A one-dimensional mixture of three Bose gases with contact repulsion

Spinless particles fill an infinite line, with ħ = 1, total density 1 and pair potentials λc δ(x − x′). We bound the ground-state energy per particle, E, at λ = 0.02, 0.1, 1 and 5.

Species | Density | Mass | c with A | c with B | c with C
A (boson) | 0.2 | 1 | 3 | 1 | 0
B (boson) | 0.4 | 1 | 1 | 4 | 1
C (boson) | 0.4 | 1 | 0 | 1 | 4

Bounds on E and e(γ) are rounded outwards (lower ones down, upper ones up). Gaps come from the printed numbers.

A Lieb–Liniger gas of density n, inverse mass μ and coupling g has the energy density μn³e(γ)/2, with γ = g/(μn). Here e rises from γ at weak coupling to π²/3, and is enclosed from its integral equation, at the unrounded γ. The lowest state of any symmetry is bosonic, so this is a lower bound for any set of species that share μ and g. Split H into such pieces, where the μ's of those that hold a species add to at most its 1/mass, and the g's of those that hold a pair to at most its λc. The pieces' energies add to a lower bound.

λ | Piece | n | μ | g | γ | e(γ) ≥ | Energy
0.02 | AB | 0.6 | 0.29 | 0.02 | 0.115 | 0.099258 | 0.0031088
0.02 | BC | 0.8 | 0.29 | 0.02 | 0.0862 | 0.075946 | 0.0056382
0.02 | A | 0.2 | 0.71 | 0.04 | 0.282 | 0.22335 | 0.0006343
0.02 | B | 0.4 | 0.42 | 0.04 | 0.238 | 0.19244 | 0.0025864
0.02 | C | 0.4 | 0.71 | 0.06 | 0.211 | 0.17293 | 0.0039290
So E ≥ 0.015896.
0.1 | AB | 0.6 | 0.3 | 0.1 | 0.556 | 0.3995 | 0.01294
0.1 | BC | 0.8 | 0.3 | 0.1 | 0.417 | 0.3136 | 0.02408
0.1 | A | 0.2 | 0.7 | 0.2 | 1.43 | 0.8327 | 0.00233
0.1 | B | 0.4 | 0.4 | 0.2 | 1.25 | 0.7557 | 0.00967
0.1 | C | 0.4 | 0.7 | 0.3 | 1.07 | 0.6736 | 0.01509
So E ≥ 0.0641.
1 | AB | 0.6 | 0.39 | 1 | 4.27 | 1.638 | 0.0690
1 | BC | 0.8 | 0.44 | 1 | 2.84 | 1.309 | 0.1474
1 | A | 0.2 | 0.61 | 2 | 16.4 | 2.621 | 0.0064
1 | B | 0.4 | 0.17 | 2 | 29.4 | 2.886 | 0.0157
1 | C | 0.4 | 0.56 | 3 | 13.4 | 2.504 | 0.0449
So E ≥ 0.283.
5 | AB | 0.6 | 0.27 | 5 | 30.9 | 2.903 | 0.0847
5 | BC | 0.8 | 0.73 | 5 | 8.56 | 2.197 | 0.4106
5 | A | 0.2 | 0.73 | 10 | 68.5 | 3.106 | 0.0091
5 | C | 0.4 | 0.27 | 15 | 139 | 3.197 | 0.0276
So E ≥ 0.532. Unused coupling: BB 10.

From above, a group of species shares one Lieb–Liniger wavefunction, with μ averaged over its particles and g over its pairs. Groups that overlap are independent, and add the mean field λc n n′ for each two of their species. Separate domains divide the line; n is then the density inside one, and its energy is weighted by its share.

λ | Group | Domain (share) | n | μ | g | γ | e(γ) ≤ | Energy
0.02 | A | 1 (1) | 0.2 | 1 | 0.06 | 0.300 | 0.23608 | 0.0009443
0.02 | B | 1 (1) | 0.4 | 1 | 0.08 | 0.200 | 0.16463 | 0.0052682
0.02 | C | 1 (1) | 0.4 | 1 | 0.08 | 0.200 | 0.16463 | 0.0052682
Mean field adds 0.0048000, so E ≤ 0.016281.
0.1 | A | 1 (1) | 0.2 | 1 | 0.3 | 1.50 | 0.8624 | 0.00345
0.1 | B | 1 (1) | 0.4 | 1 | 0.4 | 1.00 | 0.6393 | 0.02046
0.1 | C | 1 (1) | 0.4 | 1 | 0.4 | 1.00 | 0.6393 | 0.02046
Mean field adds 0.02400, so E ≤ 0.0684.
1 | A | 1 (1) | 0.2 | 1 | 3 | 15.0 | 2.572 | 0.0103
1 | B | 1 (1) | 0.4 | 1 | 4 | 10.0 | 2.311 | 0.0740
1 | C | 1 (1) | 0.4 | 1 | 4 | 10.0 | 2.311 | 0.0740
Mean field adds 0.2400, so E ≤ 0.399.
5 | A | 1 (0.51) | 20/51 | 1 | 15 | 38.3 | 2.973 | 0.0457
5 | C | 1 (0.51) | 40/51 | 1 | 20 | 25.5 | 2.832 | 0.3484
5 | B | 2 (0.49) | 40/49 | 1 | 20 | 24.5 | 2.816 | 0.3753
So E ≤ 0.770.

Method | λ = 0.02 | λ = 0.1 | λ = 1 | λ = 5
E ≥, pieces of one species (0.03 s per λ) | 0.011480 | 0.0443 | 0.158 | 0.207
E ≥, pieces of up to two species (0.05 s) | 0.015896 | 0.0641 | 0.283 | 0.532
E ≥, pieces of up to three species (0.05 s) | 0.015896 | 0.0641 | 0.283 | 0.532
E ≤, all independent | 0.016281 | 0.0684 | 0.399 | 1.408
E ≤, one group | 0.017299 | 0.0779 | 0.504 | 1.134
E ≤, all apart | 0.033625 | 0.1444 | 0.768 | 1.347
E ≤, best grouping | 0.016281 | 0.0684 | 0.399 | 0.770
best gap/upper bound | 2.4% | 6.3% | 29% | 31%